Energy bounds for the spin-½ Ising–Heisenberg chain with silver-mean bonds

An infinite chain has spins Sₙ of length ½ (ħ = 1). A bond of type A adds SᶻₙSᶻₙ₊₁ to H, and one of type B adds 0.75 Sₙ·Sₙ₊₁. The letters are those of the infinite word that A → AAB, B → A generates. Bound the ground-state energy per site, e.

Bounds are rounded outwards (lower ones down, upper ones up). Gaps come from the printed bounds.

The word begins AABAABAAABAABAAABAABAABA. The letter counts transform by [[2, 1], [1, 0]], with leading eigenvalue 1 + √2, so A and B have frequencies √2/2 and (2 − √2)/2. Counting longer words in the substituted ones gives theirs likewise. Share each term equally among the windows of three spins that hold it. H is the sum of the windows' operators, so e is at least the mean of their lowest levels.

bonds | frequency | operator | lowest level
AA | −1 + √2 | 0.5 Sᶻ₁Sᶻ₂ + 0.5 Sᶻ₂Sᶻ₃ | −0.25
AB | (2 − √2)/2 | 0.5 Sᶻ₁Sᶻ₂ + 0.375 S₂·S₃ | −(3 + 2√13)/32 ≈ −0.3191
BA | (2 − √2)/2 | 0.375 S₁·S₂ + 0.5 Sᶻ₂Sᶻ₃ | −(3 + 2√13)/32 ≈ −0.3191

So e ≥ −0.2905.

On four spins equal shares give −0.2831. Shares may depend on the word, if they still add up along the chain. These optimized and rounded ones do better:

bonds | frequency | operator | lowest level
AAA | (−4 + 3√2)/2 | Sᶻ₂Sᶻ₃ | −0.25
AAB | (2 − √2)/2 | 0.75 Sᶻ₂Sᶻ₃ + 0.25 S₃·S₄ | −(1 + √13)/16 ≈ −0.2878
ABA | (2 − √2)/2 | 0.25 Sᶻ₁Sᶻ₂ + 0.25 S₂·S₃ + 0.25 Sᶻ₃Sᶻ₄ | −(1 + 2√2)/16 ≈ −0.2393
BAA | (2 − √2)/2 | 0.25 S₁·S₂ + 0.75 Sᶻ₂Sᶻ₃ | −(1 + √13)/16 ≈ −0.2878

So e ≥ −0.2691.

From above, cut the chain into blocks in symmetrized ground states, so that cut bonds average to zero. For example, open blocks have ground energies −0.250 for A, −0.563 for B, −0.750 for AAA, −0.888 for AAB and −0.813 for ABA. Optimized cuts give e ≤ −0.195 for blocks of up to 2 spins, −0.222 for 4, −0.236 for 6, −0.244 for 8, −0.250 for 10, −0.253 for 12 and −0.255 for 14. With up to six, the main blocks are ABAA (35% of the spins), BAAAB (30%) and BAABA (30%). After 8 substitutions A and B become blocks of 1393 and 577 spins that tile the chain with the frequencies of A and B. On them, matrix-product states of bond dimension 16 have energies of at most −373.57 and −154.49, so the mean energy over the mean length gives e ≤ −0.26811.

In the optimized lower bounds below, each window may pass to the next any operator on their common spins, which can beat the shares printed above. A gap is the distance to −0.26811, as a fraction of |e| ≈ 0.26811.

spins | words | equal shares | gap | optimized | gap | time
3 | 3 | −0.2905 | 8.4% | −0.2905 | 8.4% | 0.09 s
4 | 4 | −0.2831 | 5.6% | −0.26831 | 0.075% | 0.2 s
5 | 5 | −0.280 | 4.4% | −0.26831 | 0.075% | 0.4 s
6 | 6 | −0.2772 | 3.4% | −0.26831 | 0.075% | 0.5 s
7 | 7 | −0.2757 | 2.8% | −0.26831 | 0.075% | 4 s

Hence −0.26831 ≤ e ≤ −0.26811. The lower bound comes from the optimized windows of four spins in this table, by a separate certificate that is not printed.